Ising model on the three-layer bcc(100) film, with J₁, J₂, J₂′ and h

The infinite three-layer bcc(100) film consists of the integer points (x, y, z) with x ≡ y ≡ z mod 2 and z = 0, 2 (type A) or 1 (type B), with metric R² = x² + y² + z². Each site has a spin σ = ±1, and H = Σ J σᵢσⱼ − Σ h σᵢ, counting each pair once, with couplings labelled by symmetry class.

class | R² | example | pairs per site
1 | 3 | (0,0,0) to (1,1,1), A–B | 8/3
2 | 4 | (0,0,0) to (2,0,0), A–A, Δz = 0 | 4/3
2′ | 4 | (−1,1,1) to (1,1,1), B–B | 2/3

Bound the ground-state energy per site, E₀, for (J₁, J₂, J₂′, h) = (2, 1, 1, 1), (−3, 1, 2, 1), (8, 8, 7, 4) and (2, 1, 1, 14).

With spatial averages M = ⟨σ⟩ and C = ⟨σᵢσⱼ⟩, the energy per site is E = (8/3)J₁C₁ + (4/3)J₂C₂ + (2/3)J₂′C₂′ − (2/3)hM_A − (1/3)hM_B. An inequality that holds in every state of a small cluster can be averaged over all the cluster's symmetry images. That makes it a linear constraint on these moments in any configuration, periodic or not. Below, a, b, c, … are the values on a cluster's sites, in order, and brackets give the classes of their pairs. Each step adds a constraint that the last optimum violates, and minimizes E again. The steps were picked from a wider search, with the final certificate known.

For (2, 1, 1, 1), E = −(2/3)M_A − (1/3)M_B + (16/3)C₁ + (4/3)C₂ + (2/3)C₂′. Term by term, E ≥ −25/3 at the moments (M_A, M_B, C₁, C₂, C₂′) = (1, 1, −1, −1, −1).
On the pair a (0,0,0), b (1,1,1) [types AB; in class 1], L₁ = ⟨(1−a)(1−b)⟩ = 1 − M_A − M_B + C₁ ≥ 0. It was −2 at the last optimum; now linear programming gives E ≥ −23/3 at (1, −1, −1, −1, −1).
On (0,0,0), (2,0,0) [types AA; in class 2], L₂ = ⟨(1−a)(1−b)⟩ = 1 − 2M_A + C₂ ≥ 0. It was −2; now E ≥ −22/3 at (0, 0, −1, −1, −1).
On the triangle a (0,0,0), b (2,0,0), c (1,1,1) [types AAB; ac, bc in class 1; ab in 2], ⟨(a+b+c)²⟩ = 3 + 4C₁ + 2C₂ ≥ 1, as the sum is odd, so L₃ = 1 + 2C₁ + C₂ ≥ 0. It was −2; now E ≥ −5 at (1, −1, −1, 1, −1).
On (0,0,0), (−1,1,1), (1,1,1) [types ABB; ab, ac in 1; bc in 2′], (a+b+c)² ≥ 1 gives L₄ = 1 + 2C₁ + C₂′ ≥ 0. It was −2; now E ≥ −11/3 at (1, −1, −1, 1, 1).
The certificate is E + 11/3 = (1/3)L₁ + (1/6)L₂ + (7/6)L₃ + (2/3)L₄ + (4/3)(1 + C₁), in which no term is negative. From above, a search of periodic cells suggests σ = +1 on type A and σ = −1 on type B. Per cell 8 of 8, 0 of 4 and 0 of 2 pairs are antiparallel, which matches the optimum, so E₀ = −11/3.
Relative to the ordering energy (a uniformly random configuration’s energy minus this one’s), 11/3, the gap went 127%, 109%, 100%, 36%, 0, and dropping one constraint reopens it to 18% (L₁), 64% (L₃) or 36% (L₄). Dropping just L₂ costs nothing. For general couplings the multipliers are h/3 on L₁, h/6 on L₂, (8J₂ − h)/6 on L₃, 2J₂′/3 on L₄ and (8J₁ − 8J₂ − 4J₂′)/3 on (1 + C₁). Varying J₂′ alone, the proof holds for 0 ≤ J₂′ ≤ 2.

For (−3, 1, 2, 1), E = −(2/3)M_A − (1/3)M_B − 8C₁ + (4/3)C₂ + (4/3)C₂′. With L₁ to L₄, E ≥ −11 at (0, 1, 1, −1, −1).
On (−1,1,1), (1,1,1) [types BB; in class 2′], L₅ = ⟨(1−a)(1−b)⟩ = 1 − 2M_B + C₂′ ≥ 0. It was −2; now E ≥ −32/3 at (0, 0, 1, −1, −1).
On the sites of L₄, (b+c−a)² ≥ 1 gives L₆ = 1 − 2C₁ + C₂′ ≥ 0. It was −2; now E ≥ −25/3 at (0, 1, 1, −1, 1).
On the sites of L₃, (a+b−c)² ≥ 1 gives L₇ = 1 − 2C₁ + C₂ ≥ 0. It was −2; now E ≥ −19/3 at (1, 1, 1, 1, 1).
The certificate is E + 19/3 = (1/3)L₂ + (1/6)L₅ + (7/6)L₆ + L₇ + (11/3)(1 − C₁). Take σ = +1 everywhere. Per cell 0 of 8, 0 of 4 and 0 of 2 pairs are antiparallel, which matches the optimum, so E₀ = −19/3.
Relative to the ordering energy, 19/3, the gap went 74%, 68%, 32%, 0, and dropping one constraint reopens it to 37% (L₆) or 32% (L₇). Dropping just L₂ or L₅ costs nothing. As C₂′ = 1 + L₆ − 2(1 − C₁), and C₂′ ≤ 1 always, any configuration within ε of E₀ has 1 − (6/11)ε ≤ C₂′ ≤ 1.

For (8, 8, 7, 4), E = −(8/3)M_A − (4/3)M_B + (64/3)C₁ + (32/3)C₂ + (14/3)C₂′. With L₁ to L₇, E ≥ −46/3 at (0, 0, 0, −1, −1).
The certificate is E + 46/3 = (4/3)L₂ + (28/3)L₃ + (4/3)L₄ + (2/3)L₅ + (8/3)(1 + C₂′). Take σ = −1 only where x + y ≡ 0 mod 4 (6-site cell). Per cell 8 of 16, 8 of 8 and 4 of 4 pairs are antiparallel, which matches the optimum, so E₀ = −46/3.
Relative to the ordering energy, 46/3, dropping one constraint reopens the gap to 17% (L₂), 78% (L₃), 8.7% (L₄) or 8.7% (L₅). For general couplings the multipliers are h/3 on L₂, (4J₂ − h)/3 on L₃, (4J₁ − 4J₂ + h)/3 on L₄, h/6 on L₅ and (8J₂ + 4J₂′ − 8J₁ − 3h)/6 on (1 + C₂′). Varying h alone, the proof holds for 0 ≤ h ≤ 28/3.

For (2, 1, 1, 14), E = −(28/3)M_A − (14/3)M_B + (16/3)C₁ + (4/3)C₂ + (2/3)C₂′. With L₁ to L₇, E ≥ −26/3 at (1, 0, 0, 1, −1).
The certificate is E + 26/3 = (14/3)L₁ + (4/3)L₂ + (1/3)L₄ + 2(1 − M_A) + (1/3)(1 + C₂′). Take σ = −1 only where x + y + z ≡ 1 mod 4 (6-site cell). Per cell 8 of 16, 0 of 8 and 4 of 4 pairs are antiparallel, which matches the optimum, so E₀ = −26/3.
Relative to the ordering energy, 26/3, dropping one constraint reopens the gap to 100% (L₁), 31% (L₂) or 7.7% (L₄). The simpler choice of σ = +1 on type A and σ = −1 on type B has moments (1, −1, −1, 1, 1), so the certificate's nonzero term is 1 + C₂′ = 2, and it lies (1/3)·2 = 2/3 above the lower bound.

The searches whose results were kept took 0.4 s.